Proving the ground-state spin of the complete graph on 8 sites as a hopping varies

The eight sites have one orbital each, and the 28 bonds are 1–2–…–8, 1–3, 1–4, 1–5, 1–6, 1–7, 1–8, 2–4, 2–5, 2–6, 2–7, 2–8, 3–5, 3–6, 3–7, 3–8, 4–6, 4–7, 4–8, 5–7, 5–8 and 6–8. The Hamiltonian is H = −t Σ hᵢⱼ + U Σ nᵢ↑nᵢ↓, where hᵢⱼ = Σσ (c†ᵢσ cⱼσ + h.c.) hops along a bond. Here t = 1 and U = 4, so energies are in units of t.

Let H(λ) be this Hamiltonian with the hopping on 1–3 multiplied by λ. E(S) is the finite model's lowest energy with eight electrons and total spin S. Which spin is lowest at each point of 0.2 ≤ λ ≤ 0.8?

Lower bounds are rounded down, intervals where the spin is proved are rounded inwards, and those that contain a crossing outwards. Percentages come from the printed intervals.

Values on a grid prove nothing in between, but each E is a minimum of functions linear in λ, and so is concave. It therefore lies above the chord through any two lower bounds, between their points, and below the straight line ⟨H(λ)⟩ of any one trial state, whose slope is that state's hopping energy on the scaled bonds per unit λ. The lower bounds below come from verified Cholesky factorizations (the numbers of multiplets are 1764 for S = 0, 2352 for S = 1 and 720 for S = 2; 23 s in all), and the lines from the lowest state at each point, rounded upwards.

λ | E(0) ≥ | line above E(0) | E(1) ≥ | line above E(1) | E(2) ≥ | line above E(2) | other spins ≥
0.2 | −5.3578 | −5.5127 + 0.7748λ | −5.3757 | −5.4198 + 0.2207λ | −5.3928 | −5.4786 + 0.4292λ | −5.1377
0.28 | −5.3441 | −5.3634 + 0.0693λ | −5.3585 | −5.4171 + 0.2094λ | −5.3588 | −5.4769 + 0.4224λ | −5.1009
0.38 | −5.3377 | −5.3599 + 0.0586λ | −5.3383 | −5.4125 + 0.1956λ | −5.3170 | −5.4741 + 0.4139λ | −5.0556
0.4 | −5.3366 | −5.359 + 0.0564λ | −5.3344 | −5.4114 + 0.1928λ | −5.3087 | −5.4735 + 0.4122λ | −5.0467
0.8 | −5.3220 | −5.3359 + 0.0175λ | −5.2681 | −5.3796 + 0.1396λ | −5.1507 | −5.4527 + 0.3777λ | −4.8752

The lines above E(0) from λ = 0.4 and 0.8 meet at λ ≈ 0.5938, at a height of −5.3255. The nearest rival chord, under E(1), is at −5.3023 there and clears both ends too, so S = 0 on that whole interval. Between λ = 0.38 and 0.28, the chord under E(2) minus the line −5.4125 + 0.1956λ above E(1) goes from 0.021172 to −0.001068, which gives S = 1 from 0.38 down to 0.285. The points were chosen one at a time, each near the middle of a long stretch that was still open. Using every interval's chords and the lines from its two ends, they decide this much:

point added | proved | share of the range left open
0.2 and 0.8 | S = 2 on (0.2, 0.268); S = 1 on (0.294, 0.31); S = 0 on (0.468, 0.8) | 31%
0.4 | S = 2 on (0.2, 0.276); S = 1 on (0.286, 0.373); S = 0 on (0.387, 0.8) | 4.0%
0.38 | S = 2 on (0.2, 0.277); S = 1 on (0.286, 0.383); S = 0 on (0.385, 0.8) | 1.8%
0.28 | S = 2 on (0.2, 0.2805); S = 1 on (0.2816, 0.3833); S = 0 on (0.3849, 0.8) | 0.45%

The quintet and the triplet cross somewhere in 0.2805 ≤ λ ≤ 0.2816. At λ = 0.28 their lines' slopes are 0.4224 and 0.2094, so raising λ favours the triplet. The triplet and the singlet cross somewhere in 0.3833 ≤ λ ≤ 0.3849. At λ = 0.38 their lines' slopes are 0.1956 and 0.0586, so raising λ favours the singlet.